Both bounds from the moments of r₁₂: masses 3/2 and 1 with the repulsion e^(−r)/(2r)

In the 3D continuum, two particles around a fixed centre have, in scaled units,
H = p₁²/3 + p₂²/2 − 1/r₁ − 1/r₂ + V, with V = e^(−r₁₂)/(2r₁₂).
Bound the lowest energy E.

Final and intermediate bounds are rounded outwards (lower ones down, upper ones up), with their terms rounded in the safe direction and Δ down. Gaps come from the printed bounds.

1. The bare state. Without V the ground state is φ = exp(−3r₁/2 − r₂), at −5/4, and the next level is 3/8 higher. That alone gives E ≥ −1.25. Convolving the two clouds gives u = r₁₂ the density −(20.736u − 12.96u²)e^(−2u) + (20.736u + 8.64u²)e^(−3u), so
⟨u⟩ = 1.852, ⟨u²⟩ = 13/3, ⟨u³⟩ = 27491/2250, ⟨u⁴⟩ = 725/18;
⟨ue^(u)⟩ = 44.712, ⟨u²e^(u)⟩ = 200.88, ⟨u³e^(u)⟩ = 1089.288, ⟨u⁴e^(u)⟩ = 6930.36, ⟨u⁵e^(u)⟩ = 50675.22;
⟨e^(−u)/u⟩ = 0.252, ⟨e^(−u)⟩ = 0.222, ⟨ue^(−u)⟩ = 0.2745, ⟨u²e^(−u)⟩ = 0.4325, ⟨u³e^(−u)⟩ = 19787/24000.

2. Lower bounds. For any f(u), write ⟨f⟩φ as fφ plus a part orthogonal to φ. A state's overlap with the first is limited by its ⟨V⟩, and with the second by its excitation energy, through Cauchy–Schwarz. So E ≥ −5/4 + Δ whenever 0 < Δ < 3/8 and ⟨f⟩²/Δ ≥ ⟨f²/V⟩ + Var f/(3/8 − Δ).
f = 1 is Bazley's choice: ⟨1/V⟩ ≤ 89.424 allows Δ = 0.01118, so E ≥ −1.23882.
f = 1 − 0.16u: f² = 1 − 0.32u + 0.0256u², ⟨f⟩ ≥ 0.70368, ⟨f²/V⟩ ≤ 16.633 and Var f ≤ 0.02313. As 0.70368²/0.02965 ≥ 16.633 + 0.02313/(3/8 − 0.02965), E ≥ −1.22035.
f = 1 − 0.32u + 0.023u²: f² = 1 − 0.64u + 0.1484u² − 0.01472u³ + 0.000529u⁴, ⟨f⟩ ≥ 0.50702, ⟨f²/V⟩ ≤ 5.1829 and Var f ≤ 0.04217. As 0.50702²/0.04839 ≥ 5.1829 + 0.04217/(3/8 − 0.04839), E ≥ −1.20161.

3. Upper bounds. The trial state g(u)φ lies ⟨(5/6)g′² + Vg²⟩/⟨g²⟩ above −5/4.
g = 1: E ≤ −5/4 + 0.126 = −1.124.
g = 1 + 0.18u: g² = 1 + 0.36u + 0.0324u² and g′² = 0.0324, so E ≤ −5/4 + (0.027 + 0.17041)/1.8071 ≤ −1.14075.
A quadratic term would gain less than 0.0002 (uncertified).

Result: −1.20161 ≤ E ≤ −1.14075. Relative to the trial energy's rise above step 1, 0.10925, the gaps are 89.8% (constant f), 72.9% (linear f) and 55.7% (quadratic f).

Second case. Two particles around a fixed centre have, in scaled units,
H = p₁²/3 + p₂²/2 − 1/r₁ − 1/r₂ + V, with V = e^(−r₁₂)/(3r₁₂).

1. The bare state. As in the last case.

2. Lower bounds. Now E ≥ −5/4 + Δ whenever 0 < Δ < 3/8 and ⟨f⟩²/Δ ≥ ⟨f²/V⟩ + Var f/(3/8 − Δ).
f = 1 is Bazley's choice: ⟨1/V⟩ ≤ 134.14 allows Δ = 0.00745, so E ≥ −1.24255.
f = 1 − 0.16u: f² = 1 − 0.32u + 0.0256u², ⟨f⟩ ≥ 0.70368, ⟨f²/V⟩ ≤ 24.949 and Var f ≤ 0.02313. As 0.70368²/0.01979 ≥ 24.949 + 0.02313/(3/8 − 0.01979), E ≥ −1.23021.
f = 1 − 0.32u + 0.023u²: f² = 1 − 0.64u + 0.1484u² − 0.01472u³ + 0.000529u⁴, ⟨f⟩ ≥ 0.50702, ⟨f²/V⟩ ≤ 7.7743 and Var f ≤ 0.04217. As 0.50702²/0.03255 ≥ 7.7743 + 0.04217/(3/8 − 0.03255), E ≥ −1.21745.

3. Upper bounds. The trial state g(u)φ lies ⟨(5/6)g′² + Vg²⟩/⟨g²⟩ above −5/4.
g = 1: E ≤ −5/4 + 0.084 = −1.166.
g = 1 + 0.11u: g² = 1 + 0.22u + 0.0121u² and g′² = 0.0121, so E ≤ −5/4 + (0.01009 + 0.10139)/1.4598 ≤ −1.17363.
g = 1 + 0.14u − 0.007u²: g² = 1 + 0.28u + 0.0056u² − 0.00196u³ + 0.000049u⁴ and g′² = 0.0196 − 0.00392u + 0.000196u², so E ≤ −5/4 + (0.01100 + 0.10497)/1.5208 ≤ −1.17374.

Result: −1.21745 ≤ E ≤ −1.17374. Relative to the trial energy's rise above step 1, 0.07626, the gaps are 90.2% (constant f), 74.0% (linear f) and 57.3% (quadratic f).

Third case. Two particles around a fixed centre have, in scaled units,
H = p₁²/3 + p₂²/2 − 1/r₁ − 1/r₂ + V, with V = e^(−r₁₂)/(4r₁₂).

1. The bare state. As in the last case.

2. Lower bounds. Now E ≥ −5/4 + Δ whenever 0 < Δ < 3/8 and ⟨f⟩²/Δ ≥ ⟨f²/V⟩ + Var f/(3/8 − Δ).
f = 1 is Bazley's choice: ⟨1/V⟩ ≤ 178.85 allows Δ = 0.00559, so E ≥ −1.24441.
f = 1 − 0.16u: f² = 1 − 0.32u + 0.0256u², ⟨f⟩ ≥ 0.70368, ⟨f²/V⟩ ≤ 33.265 and Var f ≤ 0.02313. As 0.70368²/0.01485 ≥ 33.265 + 0.02313/(3/8 − 0.01485), E ≥ −1.23515.
f = 1 − 0.32u + 0.023u²: f² = 1 − 0.64u + 0.1484u² − 0.01472u³ + 0.000529u⁴, ⟨f⟩ ≥ 0.50702, ⟨f²/V⟩ ≤ 10.366 and Var f ≤ 0.04217. As 0.50702²/0.02451 ≥ 10.366 + 0.04217/(3/8 − 0.02451), E ≥ −1.22549.

3. Upper bounds. The trial state g(u)φ lies ⟨(5/6)g′² + Vg²⟩/⟨g²⟩ above −5/4.
g = 1: E ≤ −5/4 + 0.063 = −1.187.
g = 1 + 0.08u: g² = 1 + 0.16u + 0.0064u² and g′² = 0.0064, so E ≤ −5/4 + (0.005334 + 0.072320)/1.3240 ≤ −1.19134.
g = 1 + 0.1u − 0.005u²: g² = 1 + 0.2u − 0.001u³ + 0.000025u⁴ and g′² = 0.01 − 0.002u + 0.0001u², so E ≤ −5/4 + (0.005608 + 0.073998)/1.3591 ≤ −1.19142.

Result: −1.22549 ≤ E ≤ −1.19142. Relative to the trial energy's rise above step 1, 0.05858, the gaps are 90.5% (constant f), 74.7% (linear f) and 58.2% (quadratic f).